The saturation field of the Kondo lattice model on the kagome lattice

Spin-½ electrons move on an infinite two-dimensional lattice with sites A, B and C in each cell. Each site i also has a localized spin ½, labelled i′. Each cell's bonds, with the far end's cell offset in brackets, are A–B, A–C, B–C, B–A(1,0), C–A(0,1), B–C(1,−1). Each site has four bonds.

  H = −Σ_bonds t T_ij + Σ_sites J_K S_i·S_i′,

with T_ij = Σ_σ (c†_iσ c_jσ + h.c.), n_i = n_i↑ + n_i↓ and S_i the spin at i. Here t = 1 and J_K = 0.5. There is n = 1 electron per site. A field adds −ω times the total Sᶻ. What is the least ω = ω_c at which the state with all spins up is a ground state?

Bounds are rounded outwards (lower ones down, upper ones up), and Lanczos's values of Δ up. Percentages come from the printed bounds.

A lower bound on ω_c. The polarized state cannot hop, and is an eigenstate of H with energy 0.125 per site. If one flipped spin changes H by Δ, a dilute gas of them wins for ω < −Δ. Apply S⁻_A − S⁻_B, summed over the cells R with phase exp(ik·R) at k = (0, π). Lanczos's recursion from this state has the diagonal elements −0.25, −0.25, −0.25, −0.25, −0.25 and squared couplings 12.0625, 1920/193, 52603/5790, ≈8.9962. Numbers marked ≈ are rounded from exact fractions, which the later steps use. Two vectors give Δ = −0.25 − √(0 + 12.0625) ≤ −3.7231, and further ones −4.9415, −5.4503 and −5.7047.
A larger basis has every configuration, up to translation, that H reaches in a few steps from a flip within one site. With 138 of them, the lowest Δ is about −5.831 at k = (0, 0), −5.884 at (0, π/2), −5.906 at (0, π), −5.892 at (π/3, −π/3), −5.913 at (2π/3, −2π/3), −5.897 at (2π/3, 2π/3) and −5.908 at (π, π/2). At k = (2π/3, −2π/3) the proved bounds are:
steps | configurations | ω_c is at least
1 | 18 | 4.1294
2 | 42 | 5.1021
3 | 84 | 5.7360
4 | 138 | 5.9125
6 | 288 | 6.0894
9 | 606 | 6.1740
11 | 888 | 6.1977
The flip can also fall apart. A hole at k = (0, 0) changes H by at most −2.1250, and a distant down electron at k = (0, 0) by at most −4.1250, so ω_c ≥ 6.25, which is better.

An upper bound. Spread the terms of one cell of H − ωSᶻ − μ Σ n_i over equivalent places in a cluster operator h. The whole is then a positive sum of symmetric copies of h, so if all spins up is lowest in each, it is an exact ground state. The table has the least ω for which this was proved, with each type of term's total shared equally and with the shares optimized. All sites are equivalent. Sites are named by position, so B10 is site B of cell (1,0).
row | sites | bonds | equal weights | optimized | excess over 6.25 | seconds
(a) | A00 B00 | 1 | 8.254 | 8.254 | 32% | <0.1
(b) | A00 B00 C00 | 3 | 6.254 | 6.254 | 0.064% | 0.1
(c) | A00 B00 C00 A01 | 4 | 7.555 | 6.254 | 0.064% | 1

Row (a), with sites numbered from 1 as listed, has bonds 12. At ω = 8.26 and μ = 0, take
  h = −6 T_12 + 1.5(S_1·S_1′ + S_2·S_2′)/2 − 24.78(Sᶻ_1 + Sᶻ_2)/2 − 24.78(Sᶻ_1′ + Sᶻ_2′)/2.
All spins up has −24.405. With Sᶻ lower by ½, 1, 3/2, … the lowest levels exceed that by about 0.008, 0.009, 11.83, 12.39, 24.22, 24.79, 37.18, 49.56. So ω_c ≤ 8.26. The table's 8.254 has a separate certificate, not shown, with less rounded coefficients.

Row (b) has bonds 12 13 23. At ω = 6.26 and μ = −0.998, take
  h = −6(T_12 + T_13 + T_23)/3 + 1.5(S_1·S_1′ + S_2·S_2′ + S_3·S_3′)/3 + 2.994(n_1 + n_2 + n_3)/3 − 18.78(Sᶻ_1 + Sᶻ_2 + Sᶻ_3)/3 − 18.78(Sᶻ_1′ + Sᶻ_2′ + Sᶻ_3′)/3.
All spins up has −15.411. The levels exceed that by about 0.003, 0.007, 0.01, 5.84, 6.26, 12.00, 12.52, 18.36, 18.79, 25.05, 31.30, 37.56. So ω_c ≤ 6.26. The table's 6.254 has a separate certificate.

Result: 6.25 ≤ ω_c ≤ 6.254. So no larger complex can lie more than 0.004 per flip below the best of the trial states. The upper bound comes from the separate certificate for row (b).